Ground-state phase diagram of the lattice gas on the square lattice

The infinite square lattice consists of the integer points (x, y), with metric R² = x² + y². Each site has an occupation n = 0 or 1, and H = Σ V nᵢnⱼ + Σ W nᵢnⱼnₖ − Σ μ nᵢ, counting each pair once, with couplings labelled by symmetry class. W acts on every image of the right triangle (0,0), (1,0), (0,1) (4 per site).

class | R² | example | pairs per site
1 | 1 | (0,0) to (1,0) | 2

Bound the ground-state energy per site, E₀, for all real V₁, W and μ.

With spatial averages θ = ⟨n⟩, P = ⟨nᵢnⱼ⟩ and T = ⟨nᵢnⱼnₖ⟩, the energy per site is E = −μθ + 2V₁P₁ + 4WT. An inequality that holds in every state of a small cluster can be averaged over all the cluster's symmetry images. That makes it a linear constraint on these moments in any configuration, periodic or not. Below, a, b, c, … are the values on a cluster's sites, in order, and brackets give the classes of their pairs.

On the pair a (0,0), b (1,0) [in class 1], L₁ = ⟨(1−a)(1−b)⟩ = 1 − 2θ + P₁ ≥ 0.
On the right triangle a (0,0), b (1,0), c (0,1) [ab, ac in class 1; abc in T], ⟨ab(1−c) + ac(1−b)⟩ = 2P₁ − 2T, so L₂ = P₁ − T ≥ 0.
On the sites of L₂, L₃ = ⟨a(1−b)(1−c)⟩ = θ − 2P₁ + T ≥ 0.
On the square a (0,0), b (1,0), c (0,1), d (1,1), add these lines, whose means follow the arrows:
  −(a + b + c + d) → −4θ
  abc + abd + acd + bcd → 4T
Over 2⁴ states the least sum is −2, so L₄ = 1 − 2θ + 2T ≥ 0.

These, with the obvious T ≥ 0, enclose a polytope with 5 vertices. As E is linear, its least value at a vertex bounds E₀ from below.

vertex | k with Lₖ = 0 | θ | P₁ | T | E
I | 1, 2, 3 | 1 | 1 | 1 | 2V₁ + 4W − μ
II | 2, 3 | 0 | 0 | 0 | 0
III | 3, 4 | 1/2 | 1/4 | 0 | (V₁ − μ)/2
IV | 1, 2, 4 | 1/2 | 0 | 0 | −μ/2
V | 1, 3, 4 | 3/4 | 1/2 | 1/4 | (4V₁ + 4W − 3μ)/4

Periodic structures realize these:
I: the full lattice.
II: the empty lattice.
III: particles only where y ≡ 0 mod 2 (2-site cell).
IV: particles only where x + y ≡ 0 mod 2 (2-site √2×√2 cell).
V: vacancies only at (0,0), with periods (2,0), (0,2) (4-site 2×2 cell).

As all 5 are realized, the bound is always exact. A realized vertex is a ground state wherever no adjacent vertex (in brackets) is lower:
I: μ ≥ 2V₁ + 4W (II), μ ≥ 4V₁ + 8W (IV), μ ≥ 4V₁ + 12W (V).
II: 2V₁ + 4W ≥ μ (I), V₁ ≥ μ (III), μ ≤ 0 (IV).
III: μ ≥ V₁ (II), V₁ ≤ 0 (IV), 2V₁ + 4W ≥ μ (V).
IV: 4V₁ + 8W ≥ μ (I), μ ≥ 0 (II), V₁ ≥ 0 (III), 4V₁ + 4W ≥ μ (V).
V: 4V₁ + 12W ≥ μ (I), μ ≥ 2V₁ + 4W (III), μ ≥ 4V₁ + 4W (IV).

The last table starts from the box in which each moment has its own range, and admits the Lₖ by cluster size. It counts the region's vertices and those that a structure realizes. The searches whose results were kept took 0.02 s, with candidate clusters and inequalities already listed.

inequalities | vertices | realized | relative volume
none | 8 | 2 | 38.4
up to 2 sites | 8 | 3 | 28.8
up to 3 sites | 4 | 3 | 1.07
up to 4 sites | 5 | 5 | 1.00